Local-energy lower bounds in the M = 0⁺ sector of charges −2, −1, +3 with masses 3, 1, 2 in a plane

Particles 1, 2 and 3 have charges −2, −1, +3 and masses 3, 1, 2, and move in a continuous plane, with 1/r potentials. With ħ = 1,
H = p₁²/6 + p₂²/2 + p₃²/4 − 6/r₁ − 3/r₂ + 2/r₁₂,
where r₁ and r₂ are measured from particle 3 and p₃ = −p₁ − p₂.
The M = 0⁺ sector has angular momentum 0 and even parity under reflection. Its continuum starts at E∞ = −86.4, the 1s energy of the pair (1, 3), whose reduced mass is 1.2. Bound the bottom E₁ of its spectrum from below without knowing any higher level, with gaps relative to the binding energy B = E∞ − E₁.

Bounds and the final range are rounded outwards (lower ends down, upper ends up). Gaps come from the printed numbers.

Barta's inequality. Take φ = exp(−S), which needn't be normalizable. Writing ψ = φf gives ⟨H⟩ = ∫ |φ|² Σᵢ|∇ᵢf|²/(2mᵢ) + ⟨Hφ/φ⟩, so E₁ is at least the infimum of the local energy Hφ/φ = V + Σᵢ(ΔᵢS − |∇ᵢS|²)/(2mᵢ). The poles of the potential V cancel if S's slope in each distance is exactly that pair's reduced mass times its attraction, divided by ½ (in a plane), here 1.2 × 6/0.5, (2/3) × 3/0.5 and −0.75 × 2/0.5. That gives S₀ = 14.4r₁ + 4r₂ − 3r₁₂ and, with θᵢ the angle at particle i,
Hφ/φ = −104.4 + 14.4 cos θ₁ + 12 cos θ₂ − 28.8 cos θ₃.
This is least on a straight line, since a stationary triangle would need all three cosines' coefficients to share a strict sign. With particle 1, 2 or 3 in the middle it is −135.6, −130.8 or −49.2, so E₁ ≥ −135.6. Dropping the repulsion and p₃² gives −234, which is worse. From above, 140 Hylleraas terms give E₁ ≤ −88.278, which sets the scale B ≈ 1.878.

Cubic corrections. Take S = S₀ + P/(ℓ² + r₁² + r₂²) with ℓ = 0.2, where the cubic P leaves those slopes unchanged wherever two particles meet. Hφ/φ is concave in P, so the best P solves a convex problem. Its terms were dropped one at a time, always the one least missed on a sample of triangles. The table admits them in the reverse order, and gives the best bound so far:
term added | E₁ ≥ | gap/B
r₁₂² | −135.6 | 25
r₂(r₁² − r₁₂²) | −130.9 | 23
r₁³ | −109.9 | 12
r₂³ | −107.8 | 10
[r₁r₂(r₁ + r₂ − r₁₂) + r₁₂(r₁² + r₂²)/2] | −106.9 | 9.9
r₁₂³ | −106.4 | 9.6
r₁(r₂² − r₁₂²) | −102 | 7.3
r₁² | −101.7 | 7.1
r₂² | −100.9 | 6.7
r₁₂(r₁² − r₂²) | −100.8 | 6.7
With all the terms, ℓ = 0.03 gives −113.2, ℓ = 0.07 gives −106.4 and ℓ = 0.5 gives −106.9.

Certificates. Clearing denominators turns Hφ/φ − E into a polynomial of degree 11, and its Bernstein coefficients are checked to be nonnegative on boxes of size and shape that cover all triangles, however large. With P's coefficients rounded, which can cost a little,
P = 0.65r₁₂² − 3.7r₁³ − 1.5r₂(r₁² − r₁₂²) proves E₁ ≥ −110.1;
P = 0.274r₁² + 0.131r₂² + 0.553r₁₂² − 4.73r₁³ − 2.45r₂³ − 1.56r₁₂³ − 1.66r₁(r₂² − r₁₂²) − 3.01r₂(r₁² − r₁₂²) + 3.14[r₁r₂(r₁ + r₂ − r₁₂) + r₁₂(r₁² + r₂²)/2] proves E₁ ≥ −100.9. On a few triangles, the local energy of S₀ compares as follows with that for the last P, whose three parts use the unrounded slopes:
r₁, r₂, r₁₂ | Hφ/φ for S₀ | S's three slopes | V | terms linear in S | quadratic term | Hφ/φ
0.07, 0.14, 0.14 | −98 | 13.9, 3.12, 0.432 | −93 | 90 | −95 | −98
0.07, 0.14, 0.21 | −49 | 13.7, 3.35, 1.02 | −97.6 | 81.1 | −72.6 | −89.1
0.07, 0.35, 0.42 | −49 | 14.1, 0.896, 1.45 | −89.5 | 77.3 | −86.2 | −98.4
0.14, 0.07, 0.07 | −131 | 11.9, 4.26, −1.07 | −57.1 | 74.6 | −99.2 | −81.7
0.14, 0.21, 0.28 | −77 | 12.2, 2.63, 1.19 | −50 | 27 | −70 | −93
0.14, 0.7, 0.7 | −94 | 14.1, 0.704, 1.09 | −44 | 41 | −86 | −89
0.28, 0.35, 0.07 | −136 | 12.3, 3.30, −1.86 | −1 | 10 | −95 | −86
0.35, 0.14, 0.28 | −114 | 9.00, 5.03, 0.149 | −31 | 39 | −68 | −60

What holds the cubic bound down at ℓ = 0.2. The dual optimum (uncertified) is a distribution over the triangles where Hφ/φ is least. Each row merges nearby triangles and shows the heaviest:
weight | r₁, r₂, r₁₂
43% | 0.076, 0.221, 0.265
16% | infinitely large, as 1.00 : 0.82 : 0.18 (flat)
15% | 0.0615, 0.0615, ≈ 0 (flat)
15% | ≈ 0, 0.156, 0.156 (flat)
6% | infinitely large, as ≈ 0 : 1.00 : 1.00 (flat)
5% | 0.0888, ≈ 0, 0.0888 (flat)
< 1% | all others

Higher degrees. Take S = S₀ + P/(ℓ² + r₁² + r₂²)ⁿ, with P of degree 2n + 1 and ℓ from a coarse scan:
n | coefficients | ℓ | E₁ ≥ | gap/B | seconds
1 | 10 | 0.2 | −100.8 | 6.7 | 2
2 | 40 | 0.1 | −89.73 | 0.77 | 10
3 | 98 | 0.07 | −88.621 | 0.18 | 60
So −88.621 ≤ E₁ ≤ −88.278. The binding energy lies between 1.878 and 2.221.